Weighted clusters for the spin-1/2 Heisenberg model in a field on a partly triangle-decorated maple-leaf lattice, J = (1, 0.2, 0.8, 0.6), h = 1.2

Spins 1/2 sit on the infinite maple-leaf lattice with an extra site joined to both ends of each bond of one kind. Its 2D cell has nine sites (A1 to A6, B1 to B3), and A5(0,−1) is A5 shifted by (0,−1) cells. Each cell's 21 bonds form four symmetry classes:
class 1, J₁ = 1: A1–A3, A1–A4, A2–A5(0,−1), A2–A6(−1,−1), A3–A4, A5–A6(−1,0) (original bonds, making triangles)
class 2, J₂ = 0.2: A1–A2, A3–A6, A4–A5 (original bonds, making dimers)
class 3, J₃ = 0.8: A1–B1, A2–B1, A3–B2, A4–B3, A5–B3, A6–B2 (making three-site paths)
class 4, J₄ = 0.6: A1–A5(0,−1), A1–A6, A2–A3(−1,−1), A2–A4, A3–A5, A4–A6(−1,0) (original bonds, making hexagons)
H = Σ J Sᵢ·Sⱼ − h Σ Sᶻᵢ counts each bond once, with h = 1.2 and ħ = 1. Bound the ground-state energy per site, e.

Bounds are rounded outwards (lower ones down, upper ones up), and the levels in the term-by-term sum down. Unless stated otherwise, gaps and percentages come from the printed numbers.

Let c₁, c₂, c₃, c₄ be the means of ⟨S·S⟩ over each class and m(A), m(B) those of ⟨Sᶻ⟩ over each letter's sites. Then e = (2/3)c₁ + (1/15)c₂ + (8/15)c₃ + 0.4 c₄ − 0.8 m(A) − 0.4 m(B). Let each bond take the field (2/7)|J| from an A site and 0.75 |J| from a B site. One bond splits by its total Sᶻ, with levels −0.75, 0.25, −1/28, 15/28 in class 1; −0.15, 0.05, −1/140, 3/28 in class 2; −0.2 ± √(0.4² + (13/70)²), −3/14, 43/70 in class 3; −0.45, 0.15, −3/140, 9/28 in class 4. Term by term, e ≥ −(2/3) × 0.75 − (1/3) × 0.15 − (2/3) × 0.6411 − (2/3) × 0.45 = −1.2774.

Any state bounds e from above. These repeat a unit along the given cell vectors, perhaps with commuting or disjoint gates on top, so that interval arithmetic can evaluate them on the infinite lattice.
optimized unit | repeated by | e ≤
27 unentangled spins | (1,2) (1,−1) | −0.4481
27 spins with 63 commuting gates exp(−iθSᶻSᶻ), one a bond, in local axes | (1,2) (1,−1) | −0.5144
one 16-site and one 11-site cluster | (1,2) (1,−1) | −0.5137
one 16-site and one 11-site cluster joined by five 4-site and one 3-site gate | (1,2) (1,−1) | −0.5307

For Anderson's cluster bound, spread one cell's total couplings, 6 for c₁, 0.6 for c₂, 4.8 for c₃, 3.6 for c₄, −7.2 for m(A) and −3.6 for m(B), over the matching terms in a cluster, to make an operator W. Averaged over its symmetry copies, ⟨W⟩ = 9e in the ground state, so e ≥ λ/9 for its lowest eigenvalue λ. The weights can be tuned, and other terms added with weights that cancel over equivalent places, since neither changes that average. These are six of 50 clusters tried with tuned weights, each the best trade-off of bound and simplicity in its size range, except III, picked as a weaker contrast:
I, A1 with five of its six neighbours: A1, B1, A2, A5(0,−1), A4, A3
II, A1 with its six neighbours and one further site: A1, B1, A2, A4, A3, A6, A5(0,−1), B2
III, a class-1 triangle with six of its nine neighbours: A1, A3, A4, A2, A5, A6, B1, B2, B3
IV, A1 with its six neighbours and three further sites: A1, B1, A2, A4, A3, A6, A5(0,−1), B2, A2(1,1), A5
V, a class-1 triangle with its nine neighbours: A1, A3, A4, A2, A5, A6, B1, B2, B3, A5(0,−1), A6(−1,0), A2(1,1)
VI, A1 with its six neighbours and six further sites: A1, B1, A2, A4, A3, A6, A5(0,−1), B2, A5, B3, A2(1,1), A6(−1,−1), A6(−1,0)

The table has certified lower bounds on e, with the number of free weights in brackets. The gap is from a row's best bound to the best trial state's energy, relative to that energy's magnitude, 0.5307.
cluster | sites | bonds by class | equal weights | tuned weights | added pair terms | added three-site terms | gap | seconds
I | 6 | 4+1+2+2 | −0.7607 | −0.6354 (9) | −0.6319 (21) | −0.6262 (41) | 18% | 0.3
II | 8 | 4+2+4+3 | −0.6780 | −0.5842 (15) | −0.5750 (41) | −0.5706 (97) | 7.5% | 2
III | 9 | 3+3+6+3 | −0.6263 | −0.6219 (2) | −0.6207 (4) | −0.6203 (5) | 17% | 0.3
IV | 10 | 5+3+4+5 | −0.7168 | −0.5774 (21) | −0.5708 (75) | not run | 7.6% | 3
V | 12 | 6+3+6+6 | −0.6570 | −0.5698 (5) | −0.5660 (13) | −0.5646 (31) | 6.4% | 6
VI | 13 | 8+3+6+6 | −0.6364 | −0.5671 (30) | not run | not run | 6.9% | 9
On V, tuned weights close 69% of the gap from −0.6570, added pair terms 3.0% and added three-site terms 1.1%. The 8 sites of II beat the 9 of III by 0.0497.

Number the sites of V from 1 to 12. Each row's terms share its weight evenly.
for | terms | equal weight | mean in a ground state of that W | tuned weight
c₁ | 1–2, 1–3, 2–3 | 3 | −0.207 | 5.84
c₁ | 4–10, 5–11, 6–12 | 3 | −0.501 | 0.16
c₂ | 1–4, 2–6, 3–5 | 0.6 | 0.148 | 0.6
c₃ | 1–7, 2–8, 3–9 | 2.4 | −0.120 | 3.06
c₃ | 4–7, 5–9, 6–8 | 2.4 | −0.280 | 1.74
c₄ | 1–6, 2–5, 3–4 | 1.8 | −0.291 | 1.95
c₄ | 1–10, 2–12, 3–11 | 1.8 | −0.174 | 1.65
m(A) | 1, 2, 3 | −2.4 | 0.094 | −5.14
m(A) | 4, 5, 6 | −2.4 | −0.076 | −1.61
m(A) | 10, 11, 12 | −2.4 | 0.250 | −0.45
m(B) | 7, 8, 9 | −3.6 | 0.400 | −3.6
Equal weights let m(A) be −0.076 on site 4 but 0.250 on the equivalent site 10. Tuning gives these two terms the weights −0.54 and −0.15, and both means become 0.099 in a mixture of the tuned W's lowest states. For total Sᶻ = 1, 2, 3, 4, 5, W's lowest levels are −5.0770, −5.1282, −5.1284, −4.8326, −4.2248, and no other sector goes below the least of them. With these rounded weights, interval Cholesky factorization proves W ≥ −5.1285, so e ≥ −0.5699. The table's −0.5698 comes from a separate certificate, with the weights tuned to seven decimals.

That optimum still tells apart operators that the lattice makes equivalent. Added terms equalize the sets (a) and (b) in turn, each the best of up to four tried, using two of the eight further free weights.
set | added terms | mean just before its turn | weight
(a) | SˣSˣ + SʸSʸ on 1–8, 2–9, 3–7 | 0.093 | −0.96
(a) | SˣSˣ + SʸSʸ on 7–10, 8–12, 9–11 | 0.162 | 0.96
(b) | SˣSˣ + SʸSʸ on 1–6, 2–5, 3–4 | −0.252 | −1.11
(b) | SˣSˣ + SʸSʸ on 1–10, 2–12, 3–11 | −0.247 | 1.11
The eleven earlier weights are now 5.7, 0.3, 0.6, 3.4, 1.4, 2.43, 1.17, −5.33, −1.4, −0.47, −3.6. With this rounding, W ≥ −5.0944, so e ≥ −0.5661, a gain of 0.0038. With unrounded weights, the two steps bring 92% and 8% of the gain. The table's −0.5660 comes from a separate certificate, with all 13 free weights tuned to seven decimals.

The best lower bound is the table's entry for V with added three-site terms, whose certificate isn't printed. So −0.5646 ≤ e ≤ −0.5307, which is 0.0826 to 0.1165 below the unentangled state's −0.4481. Diagonalizing 9 sites with periods (1,0) (0,1) gives an uncertified −0.5152, which the upper bound rules out for the infinite lattice.
uncertified mean | optimum of cluster V | best trial state | difference × coefficient in e
c₁ | −0.1925 | −0.1764 | 0.0107
c₂ | 0.1339 | 0.1312 | −0.0002
c₃ | −0.1338 | −0.1540 | −0.0108
c₄ | −0.3438 | −0.2664 | 0.0310
m(A) | 0.0952 | 0.1064 | −0.0090
m(B) | 0.4002 | 0.3702 | 0.0120
The last column adds up to 0.0337, which differs from cluster V's gap of 0.0339 owing to rounding.

Retuning cluster V, without added terms, at other values of h gives these bounds, beside some of its uncertified means:
h | e ≥ | m(A) | m(B)
0.45 | −0.4788 | 0.03 | 0.10
0.7 | −0.4968 | 0.05 | 0.18
0.95 | −0.5261 | 0.07 | 0.30
1.45 | −0.6223 | 0.13 | 0.42
1.7 | −0.6830 | 0.16 | 0.45
2.2 | −0.8201 | 0.22 | 0.47
Used as a trial state at another h, the original ground state has energy e + (−(2/3)m(A) − (1/3)m(B))(h − 1.2), which can't be below that row's bound. Since e ≤ −0.5307, h = 2.2 gives (2/3)m(A) + (1/3)m(B) ≤ (−0.8201 + 0.5307)/(−1) ≤ 0.290 and h = 0.45 gives (2/3)m(A) + (1/3)m(B) ≥ (−0.4788 + 0.5307)/0.75 ≥ 0.069.